Choosing moments to bound the energy of a C₁₀H₁₀ non-Kekulé diradical with one square in the Hubbard model

The molecule is C₁₀H₁₀, with the SMILES [CH2]C=CC=CC1=CC([CH2])=C1. Its 10 carbons, numbered in that order, have one π orbital each, and the 10 bonds are 1–2–…–9, 6–10 and 8–10. The Hamiltonian is H = −t Σ hᵢⱼ + U Σ nᵢ↑nᵢ↓, where hᵢⱼ = Σσ (c†ᵢσ cⱼσ + h.c.) hops along a bond. Here t = 1 and U = 4, so energies are in units of t.

E₀ is the lowest energy of this finite lattice model with 10 π electrons. Which of 10 families of constraints raise a lower bound on it most cheaply?

Bounds are rounded outwards (lower ones down, upper ones up). Unless stated otherwise, gaps and percentages come from the printed numbers.

The Hückel levels are ±2.276, ±1.732, ±1.186, ±0.642 and 0 (twice), so 10 free electrons leave an open shell, with two in the two orbitals at 0, at a total of −11.67. With the interaction, the best determinant found, with Sᶻ = 1, gives E₀ ≤ −4.542, and a Lanczos vector of spin 1 over 63,504 determinants gives E₀ ≤ −5.419. Their difference, 0.877, serves as the correlation energy.

A ground state makes the matrix ⟨A†B⟩ positive semidefinite for A, B in any list of operators, and has ⟨A†(Σnᵢ − 10)⟩ = 0, so the least ⟨H⟩ under these conditions is a lower bound. The first list has 1, cᵢσ, nᵢ, nᵢ↑nᵢ↓, cᵢ↑cᵢ↓, the spins Sᵢ and their adjoints. Averaging over spin rotations, particle–hole conjugation and the symmetry (7↔10) leaves 177 unknown moments, and the bound is −11.672, which up to rounding is no better than dropping the interaction. No state has the optimal moments found. They make atom 2 empty, single and double with probabilities p₀ = 0.000, p₁ = 1.000 and p₂ = 0.000, for which Cauchy–Schwarz limits √(⟨h₁₂⟩² + ⟨h₂₃⟩²) to √(8p₁)(√p₀ + √p₂) = 0.00, yet they have √(1.643² + 1.077²) = 1.96.

At atom 6 the equations of motion are
  [c₆↑, H] = −c₅↑ − c₇↑ − c₁₀↑ + 4n₆↓c₆↑,
  [n₆↓c₆↑, H] = 4n₆↓c₆↑ − (n₆↓c₅↑ − S⁻₆c₅↓ + c†₅↓c₆↑c₆↓) − (n₆↓c₇↑ − S⁻₆c₇↓ + c†₇↓c₆↑c₆↓) − (n₆↓c₁₀↑ − S⁻₆c₁₀↓ + c†₁₀↓c₆↑c₆↓).
They suggest some of these 10 candidates, each taken together with adjoints, spin-rotated images and i ↔ j:
- Hubbard operators: nᵢ↓cᵢ↑ on the 10 atoms
- hops: Σσ c†ᵢσ cⱼσ on the 10 bonds
- singlet pairs: cᵢ↑cⱼ↓ − cᵢ↓cⱼ↑ on the 10 bonds
- spin-dressed electrons: Sᶻᵢcⱼ↑ + S⁻ᵢcⱼ↓ on the 10 bonds
- pair-dressed holes: c†ⱼ↓cᵢ↑cᵢ↓ on the 10 bonds
- spin-3/2 operators: S⁺ᵢcⱼ↓ on the 10 bonds
- exchange operators: Sᵢ·Sⱼ on the 10 bonds
- distant spin dressings: Sᶻᵢcₖ↑ + S⁻ᵢcₖ↓ on the 10 pairs i, k two bonds apart
- two-site density matrices: ρ ⪰ 0 on the 10 bonds
- three-site density matrices: ρ ⪰ 0 on the 12 connected triples

Each round tries every candidate left. The table gives the share of the remaining gap that it closes, and in brackets the moments that it adds. Of those that close at least 2% and a third of the round's largest share, the best per added moment is kept. A row ends when its family is kept. We stop after six rounds. Figures for sets whose bounds aren't printed use unrounded values.

candidate | round 1 | round 2 | round 3 | round 4 | round 5 | round 6
Hubbard operators | 83% (53) | 74% (45)
hops | 48% (120) | 29% (120) | 0% (120) | 0% (120) | 0% (120) | 0% (104)
singlet pairs | 50% (31) | 29% (31) | 0% (31) | 0% (31) | 0% (31) | 0% (31)
spin-dressed electrons | 0% (119) | 42% (111) | 57% (169)
pair-dressed holes | 51% (104) | 24% (104) | 8% (162) | 2% (266) | 4% (266) | 5% (340)
spin-3/2 operators | 0% (77) | 13% (69) | 0% (69) | 27% (44)
exchange operators | 0% (89) | 0% (89) | 0% (89) | 0% (89) | 0% (89) | 0% (89)
distant spin dressings | 0% (106) | 18% (106) | 36% (157) | 47% (255) | 28% (241)
two-site density matrices | 37% (8)
three-site density matrices | 75% (305) | 60% (297) | 35% (282) | 38% (241) | 16% (241) | 3% (225)

round | added | moments | largest block | seconds for the kept set | E₀ ≥ | gap/correlation energy
1 | two-site density matrices | 185 | 10 | 0.4 | −9.336 | 447%
2 | Hubbard operators | 230 | 18 | 0.3 | −6.452 | 118%
3 | spin-dressed electrons | 399 | 34 | 0.7 | −5.862 | 51%
4 | spin-3/2 operators | 443 | 34 | 0.6 | −5.744 | 37%
5 | distant spin dressings | 684 | 49 | 1 | −5.654 | 27%
6 | pair-dressed holes | 1024 | 65 | 2.0 | −5.642 | 25%

The spin-dressed electrons work together with the two-site density matrices: they raise the bound by under 0.001 in round 1, but by 1.643 in round 2. Once the Hubbard operators are in, the gain from three-site density matrices falls from 2.342 to 0.364. Leaving one family out of the final set multiplies its gap by 1.02 (two-site density matrices), 7.4 (Hubbard operators), 2.8 (spin-dressed electrons), 1.00 (spin-3/2 operators), 1.41 (distant spin dressings) and 1.05 (pair-dressed holes).

Here are some uncertified moments of the optima found, beside the symmetry-averaged trial state's. Some spin correlations are left out.

moment | round 1 | round 2 | round 6 | trial state
⟨n₁↑n₁↓⟩ | 0.065 | 0.058 | 0.066 | 0.069
⟨n₂↑n₂↓⟩ | 0.065 | 0.098 | 0.099 | 0.100
⟨n₃↑n₃↓⟩ | 0.065 | 0.086 | 0.096 | 0.095
⟨n₄↑n₄↓⟩ | 0.059 | 0.091 | 0.100 | 0.102
⟨n₅↑n₅↓⟩ | 0.058 | 0.085 | 0.096 | 0.096
⟨h₁₂⟩ | 1.329 | 1.212 | 1.173 | 1.232
⟨h₂₃⟩ | 1.343 | 0.988 | 0.888 | 0.804
⟨h₃₄⟩ | 1.263 | 1.044 | 1.059 | 1.049
⟨h₄₅⟩ | 1.283 | 1.051 | 0.991 | 0.950
⟨h₅₆⟩ | 1.167 | 0.953 | 0.960 | 0.893
⟨S₁·S₂⟩ | – | – | −0.465 | −0.500
⟨S₂·S₃⟩ | – | – | −0.274 | −0.227
⟨S₃·S₄⟩ | – | – | −0.368 | −0.367
⟨S₄·S₅⟩ | – | – | −0.326 | −0.306

The mean occupations per one-electron orbital, each rounded on its own, are:

level | round 1 | round 2 | round 6 | trial state
−2.276 | 1.986 | 1.916 | 1.847 | 1.845
−1.732 | 1.995 | 1.866 | 1.811 | 1.799
−1.186 | 1.941 | 1.764 | 1.753 | 1.716
−0.642 | 1.994 | 1.540 | 1.609 | 1.569
0.000 | 1.000 | 1.000 | 1.000 | 1.000
0.642 | 0.006 | 0.460 | 0.391 | 0.431
1.186 | 0.059 | 0.236 | 0.247 | 0.283
1.732 | 0.005 | 0.134 | 0.189 | 0.201
2.276 | 0.014 | 0.084 | 0.153 | 0.155

With the multipliers checked in interval arithmetic, the families kept give −5.642 ≤ E₀ ≤ −5.419. For other values of U, here is the bracket with the first list and Hubbard operators, and the share of it that one more family closes.

U | 1 | 2 | 8 | 16
E₀ ≤ | −9.560 | −7.827 | −3.154 | −1.663
E₀ ≥ | −9.882 | −8.468 | −4.203 | −2.370
hops | 0% | 0% | 0% | 0%
singlet pairs | 0% | 0% | 0% | 0%
spin-dressed electrons | 63% | 61% | 58% | 60%
pair-dressed holes | 8% | 7% | 5% | 2%
spin-3/2 operators | 0% | 0% | 0% | 0%
exchange operators | 0% | 0% | 0% | 0%
distant spin dressings | 52% | 45% | 26% | 14%
two-site density matrices | 0% | 0% | 0% | 0%
three-site density matrices | 26% | 28% | 46% | 54%